Binary alloy on the pyrochlore lattice, with V₁, V₂, V₃′ and V₄

The infinite pyrochlore lattice has sites (0,0,0), (1,1,0), (1,0,1), (0,1,1), repeated with periods (2,2,0), (2,0,2) and (0,2,2), with metric R² = x² + y² + z². Each site has an occupation n = 0 or 1, and H = Σ V nᵢnⱼ, counting each pair once, with couplings labelled by symmetry class. A solute atom has n = 1, and a host atom n = 0.

class | R² | example | pairs per site
1 | 2 | (0,0,0) to (1,1,0) | 3
2 | 6 | (0,0,0) to (2,−1,1) | 6
3′ | 8 | (0,0,0) to (2,2,0), a site at its midpoint | 3
4 | 10 | (0,0,0) to (−3,1,0) | 6

Bound the least energy per site E₀ at each concentration θ from 0 to 1/3, for (V₁, V₂, V₃′, V₄) = (5, 2, 1, 1) and (8, −1, 2, 2).

With spatial averages θ = ⟨n⟩ and P = ⟨nᵢnⱼ⟩, the energy per site is E = 3V₁P₁ + 6V₂P₂ + 3V₃′P₃′ + 6V₄P₄. An inequality that holds in every state of a small cluster can be averaged over all the cluster's symmetry images. That makes it a linear constraint on these moments in any configuration, periodic or not. Below, a, b, c, … are the values on a cluster's sites, in order, and brackets give the classes of their pairs. Coexisting domains of two structures attain the chord between their points (θ, E). Kanamori's method proves a chord to be E₀ by writing E minus the chord as a sum of nonnegative terms.

For (5, 2, 1, 1), E = 15P₁ + 12P₂ + 3P₃′ + 6P₄. A search of periodic cells suggests these structures, with moments (θ, P₁, P₂, P₃′, P₄):
I: the pure host; (0, 0, 0, 0, 0); E = 0
II: solute atoms only where x + y − z ≡ 2 mod 8 (8-site cell, space group R-3m); (1/8, 0, 0, 0, 0); E = 0
III: solute atoms only at (5,1,0), (3,−2,1), (0,1,1), (2,3,1), (0,−1,3), with periods (2,0,2), (2,6,−4), (−2,6,4) (36-site cell, space group P-1); (5/36, 0, 0, 1/108, 0); E = 1/36
IV: solute atoms only where 2x − y + z ≡ 1 mod 6 (12-site cell, space group C2/m); (1/6, 0, 0, 1/18, 0); E = 1/6
V: solute atoms only where x + y − z ≡ 2 mod 4 (4-site cell, space group R-3m); (1/4, 0, 0, 1/4, 0); E = 3/4
VI: solute atoms only where x − 2y − z ≡ 1, 3 mod 6 (12-site cell, space group C2/m); (1/3, 1/18, 1/18, 2/9, 1/18); E = 5/2

Chord I–II is exact, as E = 15P₁ + 12P₂ + 3P₃′ + 6P₄ ≥ 0.
On the 7-site cluster a (2,1,−1), b (1,2,−1), c (0,0,0), d (1,1,0), e (2,2,0), f (1,0,1), g (0,1,1) [ab, ad, ae, bd, be, cd, cf, cg, de, df, dg, fg in class 1; ac, af, bc, bg, ef, eg in 2; ag, bf, ce in 3′], the integer N = a+b+c+d+e+f+g has ⟨N⟩ = 7θ and ⟨N²⟩ = 7θ + 24P₁ + 12P₂ + 6P₃′, so (N−1)(N−2) ≥ 0 gives L₁ = 1 − 7θ + 12P₁ + 6P₂ + 3P₃′ ≥ 0.
Chord II–III is not proved: E − (2θ − 2/7) = (2/7)L₁ + (81/7)P₁ + (72/7)P₂ + (15/7)P₃′ + 6P₄ ≥ 0 falls 1/28 short.
Chord III–IV is not proved: E − (5θ − 5/7) = (5/7)L₁ + (45/7)P₁ + (54/7)P₂ + (6/7)P₃′ + 6P₄ ≥ 0 falls 1/21 short, at moments (1/7, 0, 0, 0, 0) for which no structure was found.
Chord IV–V is exact, as E − (7θ − 1) = L₁ + 3P₁ + 6P₂ + 6P₄ ≥ 0.
On the tetrahedron a (0,0,0), b (−3,1,0), c (−3,0,1), d (0,1,1) [ad, bc in 1; ab, ac, bd, cd in 4], N = a+b+c+d has ⟨N⟩ = 4θ and ⟨N²⟩ = 4θ + 4P₁ + 8P₄, so (N−1)(N−2) ≥ 0 gives L₂ = 1 − 4θ + 2P₁ + 4P₄ ≥ 0.
On a (2,1,−1), b (1,2,−1), c (3,−1,0), d (0,0,0), e (1,1,0), f (2,2,0), g (1,0,1), k (0,1,1), l (3,1,2), add these lines, whose means follow the arrows:
  −(c + l) − 2(b + d + e + k) − 3(a + f + g) → −19θ
  2(af + be) + ab + ae + bf + de + dg + dk + ef + eg + ek + gk → 14P₁
  2(ag + fg) + ac + ad + bd + bk + cg + fk + fl + gl → 12P₂
  ak + bg + df → 3P₃′
  al + cd + cf + kl → 4P₄
Over 2⁹ states the least sum is −4, so L₃ = 4 − 19θ + 14P₁ + 12P₂ + 3P₃′ + 4P₄ ≥ 0.
Chord V–VI is exact, as E − (21θ − 9/2) = (1/2)L₂ + L₃ ≥ 0.

The formation energies E − 36θ are −9/2 (II), −179/36 (III), −35/6 (IV), −33/4 (V) and −19/2 (VI). A linear program at fixed θ also bounds E₀, starting from the range that the one-site moment leaves each term alone (Fréchet's inequalities). The table gives its bound at the θ of II, III, IV, V and VI as larger clusters are admitted, and the worst gap there, relative to the 3/2 by which V beats a random arrangement with the same θ, which has E = 9/4.

θ | 1/8 | 5/36 | 1/6 | 1/4 | 1/3 | gap
each term alone (Fréchet) | 0 | 0 | 0 | 0 | 0 | 167%
plus L on ≤ 4 sites | 0 | 0 | 0 | 0 | 1/2 | 133%
plus L on ≤ 7 sites | 0 | 0 | 1/6 | 3/4 | 11/6 | 44%
plus L on ≤ 9 sites | 0 | 0 | 1/6 | 3/4 | 5/2 | 1.9%

For (8, −1, 2, 2), E = 24P₁ − 6P₂ + 6P₃′ + 12P₄. The candidates are:
I: θ = 0, E = 0
VII: solute atoms only at (0,0,0), (2,3,1), (3,1,2), (1,2,3), with periods (4,0,0), (0,4,0), (0,0,4) (16-site cell, space group P4₁32); (1/4, 0, 1/8, 0, 0); E = −3/4
VIII: solute atoms only where 5x + z ≡ 0, 1, 4, 7, 8 mod 12 (24-site cell, space group Pmna); (5/12, 1/9, 1/4, 1/12, 1/9); E = 3

On (0,0,0), (1,1,0), (2,−1,1) [ab in 1; ac, bc in 2], (a+b−c)(a+b−c−1) ≥ 0 gives L₄ = θ + P₁ − 2P₂ ≥ 0.
Chord I–VII is exact, as E + 3θ = 3L₄ + 21P₁ + 6P₃′ + 12P₄ ≥ 0.
On the regular tetrahedron a (0,0,0), b (1,1,0), c (1,0,1), d (0,1,1) [all pairs in class 1], N = a+b+c+d has ⟨N⟩ = 4θ and ⟨N²⟩ = 4θ + 12P₁, so (N−1)(N−2) ≥ 0 gives L₅ = 1 − 4θ + 6P₁ ≥ 0.
On a (0,0,0), b (1,1,0), c (2,2,0), d (1,0,1), e (0,1,1), f (3,2,1), g (2,3,1), k (2,0,2), l (3,1,2), m (0,2,2), o (1,3,2), p (2,1,3), r (1,2,3), add:
  f + g + l + o + p + r − 2(c + k + m) − 4a → −4θ
  2(bc + dk + em) + cf + cg + kl + kp + mo + mr → 12P₁
  −(bk + bm + cd + ce + dm + ek + fo + fp + gl + gr + lr + op) − 2(cl + co + fk + gm + kr + mp) → −24P₂
  4(ac + ak + am) → 12P₃′
  bp + br + cp + cr + dg + do + ef + el + fm + gk + ko + lm → 12P₄
  2(ck + cm + km) − (bl + bo + df + dr + eg + ep) → 0, in a further class 3, with R² = 8
Over 2¹³ states the least sum is −4, so L₆ = 1 − θ + 3P₁ − 6P₂ + 3P₃′ + 3P₄ ≥ 0.
On a (0,0,0), b (1,1,0), c (2,2,0), d (3,3,0), e (1,0,1), f (0,1,1), g (3,2,1), k (2,3,1), l (2,0,2), m (3,1,2), o (0,2,2), p (1,3,2), r (3,0,3), s (2,1,3), t (1,2,3), u (0,3,3), add:
  −2(b + c + e + f + g + k + l + m + o + p + s + t) − 3(a + d + r + u) → −36θ
  2(bc + el + fo + gm + kp + st) + ab + ae + af + be + bf + cd + cg + ck + dg + dk + ef + gk + lm + lr + ls + mr + ms + op + ot + ou + pt + pu + rs + tu → 36P₁
  −(bg + bk + bl + bo + ce + cf + cm + cp + em + eo + es + fl + fp + ft + gl + gp + gs + km + ko + kt + lt + mt + os + ps) → −24P₂
  3(ac + al + ao + bd + dm + dp + er + fu + gr + ku + rt + su) → 36P₃′
  2(bs + bt + cs + ct + ek + ep + fg + fm + go + kl + lp + mo) → 24P₄
Over 2¹⁶ states the least sum is −12, so L₇ = 1 − 3θ + 3P₁ − 2P₂ + 3P₃′ + 2P₄ ≥ 0.
On the sites of L₇, add:
  −3(b + c + e + f + g + k + l + m + o + p + s + t) − 9(a + d + r + u) → −72θ
  5(be + bf + cg + ck + ef + gk + lm + ls + ms + op + ot + pt) + 4(bc + el + fo + gm + kp + st) + ab + ae + af + cd + dg + dk + lr + mr + ou + pu + rs + tu → 96P₁
  −5(bg + bk + bl + bo + ce + cf + cm + cp + em + eo + es + fl + fp + ft + gl + gp + gs + km + ko + kt + lt + mt + os + ps) → −120P₂
  8(ac + al + ao + bd + dm + dp + er + fu + gr + ku + rt + su) → 96P₃′
  4(bs + bt + cs + ct + ek + ep + fg + fm + go + kl + lp + mo) → 48P₄
Over 2¹⁶ states the least sum is −36, so L₈ = 3 − 6θ + 8P₁ − 10P₂ + 8P₃′ + 4P₄ ≥ 0.
On a (3,0,−1), b (2,1,−1), c (3,−1,0), d (0,0,0), e (4,0,0), f (1,1,0), g (5,1,0), k (2,2,0), l (2,−1,1), m (1,0,1), o (5,0,1), p (0,1,1), r (4,1,1), s (3,2,1), t (2,0,2), u (3,1,2), add:
  −2(e + f + m + r) − 3(a + b + c + k + l + s + t + u) − 4(d + g + o + p) → −48θ
  2(ab + cl + df + dm + eg + eo + er + fm + fp + gr + ks + mp + or + tu) + dp + go → 30P₁
  −(af + ar + be + bm + cm + cr + el + es + eu + fl + fs + ft + km + kr + mu + rt) → −16P₂
  2(ao + bp + cg + dk + dt + gu + lp + os) → 16P₃′
  4(at + bu + ck + ls) + 2(ad + au + bg + bt + cd + cs + ef + em + fr + gk + kl + lo + mr + ot + ps + pu) → 48P₄
Over 2¹⁶ states the least sum is −14, so L₉ = 7 − 24θ + 15P₁ − 8P₂ + 8P₃′ + 24P₄ ≥ 0.
Chord VII–VIII is not proved: E − ((45/2)θ − 5787/904) = (2257/904)L₅ + (10/113)L₆ + (54/113)L₇ + (12/113)L₈ + (195/452)L₉ ≥ 0 falls 3/113 short, at moments (167/452, 9/113, 93/452, 17/452, 19/226) for which no structure was found.

The searches whose results were kept took 3 s.